Weighted clusters for the SU(3) Heisenberg model on the bilayer kagome lattice, J = (1, 1)

SU(3) spins, each with three colours, sit on the infinite bilayer kagome lattice. Its 2D cell has six sites (A1 to A6), and A2(0,1) is A2 shifted by (0,1) cells. Each cell's 15 bonds form two symmetry classes:
class 1, J₁ = 1: A1–A2, A1–A2(0,1), A1–A3, A1–A3(−1,1), A2–A3, A2–A3(−1,0), A4–A5, A4–A5(−1,1), A4–A6, A4–A6(0,1), A5–A6, A5–A6(1,0) (in a layer, making separate nets)
class 2, J₂ = 1: A1–A4, A2–A6, A3–A5 (rungs, making dimers)
H = Σ J Pᵢⱼ counts each bond once. Pᵢⱼ swaps two sites' colours. Bound the ground-state energy per site, e.

Bounds are rounded outwards (lower ones down, upper ones up), and a tiny safety margin can shift even round values. Unless stated otherwise, gaps and percentages come from the printed numbers.

Let p₁, p₂ be the means of ⟨P⟩ over each class. Then e = 2p₁ + 0.5 p₂. The contents of Young diagrams with at most three rows show 4p₁ + p₂ ≥ −2 on a five-arm star (A1, A2, A3, A4, A2(0,1), A3(−1,1)). Multiplying by 0.5 gives e ≥ −1.0000.

Any state bounds e from above. These repeat a unit along the given cell vectors, perhaps with commuting or disjoint gates on top, so that interval arithmetic can evaluate them on the infinite lattice.
optimized unit | repeated by | e ≤
six unentangled spins | (1,0) (0,1) | 10⁻⁶
one 6-site cluster | (1,0) (0,1) | −0.6009
one 10-site, one 8-site and one 6-site cluster joined by six 3-site and two 2-site gates | (2,−4) (1,0) | −0.6118

For Anderson's cluster bound, spread one cell's total couplings, 12 for p₁ and 3 for p₂, over the matching terms in a cluster, to make an operator W. Averaged over its symmetry copies, ⟨W⟩ = 6e in the ground state, so e ≥ λ/6 for its lowest eigenvalue λ. The weights can be tuned, and other terms added with weights that cancel over equivalent places, since neither changes that average. These are five of 31 clusters tried with tuned weights, each the best trade-off of bound and simplicity in its size range, except III, picked as a weaker contrast:
I, A1 with four of its five neighbours: A1, A2, A3, A2(0,1), A4
II, A1 with its five neighbours: A1, A4, A2, A3, A2(0,1), A3(−1,1)
III, a class-1 triangle with three of its nine neighbours: A1, A2, A3, A4, A5, A6
IV, a class-1 triangle with six of its nine neighbours: A1, A2, A3, A4, A5, A1(1,−1), A3(−1,1), A2(1,0), A2(0,1)
V, a class-1 triangle with six of its nine neighbours and two further sites: A1, A2, A3, A4, A5, A1(1,−1), A3(−1,1), A2(1,0), A2(0,1), A4(1,−1), A5(−1,1)

The table has certified lower bounds on e, with the number of free weights in brackets. The gap is from a row's best bound to the best trial state's energy, relative to 1.4451, that state's depth below the infinite-temperature energy 5/6.
cluster | sites | bonds by class | equal weights | tuned weights | added pair terms | added three-site terms | gap | seconds
I | 5 | 4+1 | −1.5001 | −1.2813 (3) | −1.2758 (5) | −1.2756 (7) | 46% | 0.2
II | 6 | 6+1 | −1.3932 | −1.0001 (1) | none free | none free | 27% | 0.3
III | 6 | 6+3 | −1.8875 | none free | none free | none free | 88% | 0.1
IV | 9 | 10+2 | −1.3309 | −0.9915 (5) | −0.9765 (10) | −0.9510 (26) | 23% | 3
V | 11 | 12+4 | −1.3166 | −0.9823 (7) | −0.9649 (18) | not run | 24% | 15
On IV, tuned weights close 47% of the gap from −1.3309, added pair terms 2.1% and added three-site terms 3.5%. The 5 sites of I beat the 6 of III by 0.6119.

Number the sites of V from 1 to 11. Each row's terms share its weight evenly.
for | terms | equal weight | mean in a ground state of that W | tuned weight
p₁ | 1–2, 2–3 | 2 | −0.388 | 2.69
p₁ | 1–3 | 1 | −0.005 | 3.29
p₁ | 1–7, 3–6 | 2 | −0.605 | 3.11
p₁ | 1–9, 3–8 | 2 | −0.754 | 2.67
p₁ | 4–5 | 1 | −0.715 | 0.11
p₁ | 4–11, 5–10 | 2 | −0.735 | 0.18
p₁ | 6–8, 7–9 | 2 | −0.952 | −0.05
p₂ | 1–4, 3–5 | 1.5 | 0.002 | 2.86
p₂ | 6–10, 7–11 | 1.5 | −0.210 | 0.14
Equal weights let p₁ be −0.952 on 6–8 but −0.005 on the equivalent 1–3. Tuning gives these two terms the weights −0.025 and 3.3, and both means become −0.424 in a mixture of the tuned W's lowest states. For the Young diagrams [4,4,3], [5,3,3], [5,4,2], [6,3,2], [7,2,2], W's lowest levels are −5.8940, −5.8933, −5.8688, −5.8333, −5.7864, and no other sector goes below the least of them. With these rounded weights, interval Cholesky factorization proves W ≥ −5.8940, so e ≥ −0.9824. The table's −0.9823 comes from a separate certificate, with the weights tuned to seven decimals.

That optimum still tells apart operators that the lattice makes equivalent. Added terms equalize the sets (a), (b) and (c) in turn, each the best of up to four tried, using eight of the eleven further free weights.
set | added terms | mean just before its turn | weight
(a) | P on 1–5, 3–4 | 0.603 | 0.4
(a) | P on 1–11, 3–10 | 0.423 | −0.09
(a) | P on 2–4, 2–5 | 0.300 | 0.03
(a) | P on 4–7, 5–6 | 0.517 | −0.01
(a) | P on 4–9, 5–8 | 0.022 | −0.16
(a) | P on 8–10, 9–11 | 0.529 | −0.17
(b) | P on 1–6, 3–7 | 0.459 | 0.27
(b) | P on 2–8, 2–9 | 0.338 | −0.1
(b) | P on 4–10, 5–11 | −0.085 | −0.17
(c) | P on 6–7 | 0.330 | 0.03
(c) | P on 10–11 | 0.180 | −0.03
The nine earlier weights are now 2.74, 3.01, 2.91, 2.85, 0.32, 0.3, −0.13, 2.85, 0.15. With this rounding, W ≥ −5.7932, so e ≥ −0.9656, a gain of 0.0168. With unrounded weights, the three steps bring 55%, 42% and 3% of the gain. The table's −0.9649 comes from a separate certificate, with all 18 free weights tuned to seven decimals.

The best lower bound is the table's entry for IV with added three-site terms, whose certificate isn't printed. So −0.9510 ≤ e ≤ −0.6118, which is 0.6118 to 0.9510 below the unentangled state's 0.
uncertified mean | optimum of cluster IV | best trial state | difference × coefficient in e
p₁ | −0.4401 | −0.2855 | 0.3092
p₂ | −0.1415 | −0.0817 | 0.0299
The last column adds up to 0.3391, which differs from cluster IV's gap of 0.3392 owing to rounding.

Retuning cluster IV, without added terms, at other values of J₂ gives these bounds, beside its uncertified means:
J₂ | e ≥ | p₁ | p₂
0.25 | −0.9614 | −0.49 | 0.15
0.5 | −0.9502 | −0.48 | 0.03
0.75 | −0.9591 | −0.45 | −0.17
1.25 | −1.0395 | −0.39 | −0.43
1.5 | −1.0974 | −0.36 | −0.50
2 | −1.2369 | −0.32 | −0.61
Used as a trial state at another J₂, the original ground state has energy e + (0.5 p₂)(J₂ − 1), which can't be below that row's bound. Since e ≤ −0.6118, J₂ = 0.25 gives p₂ ≤ (−0.9614 + 0.6118)/(−0.375) ≤ 0.933.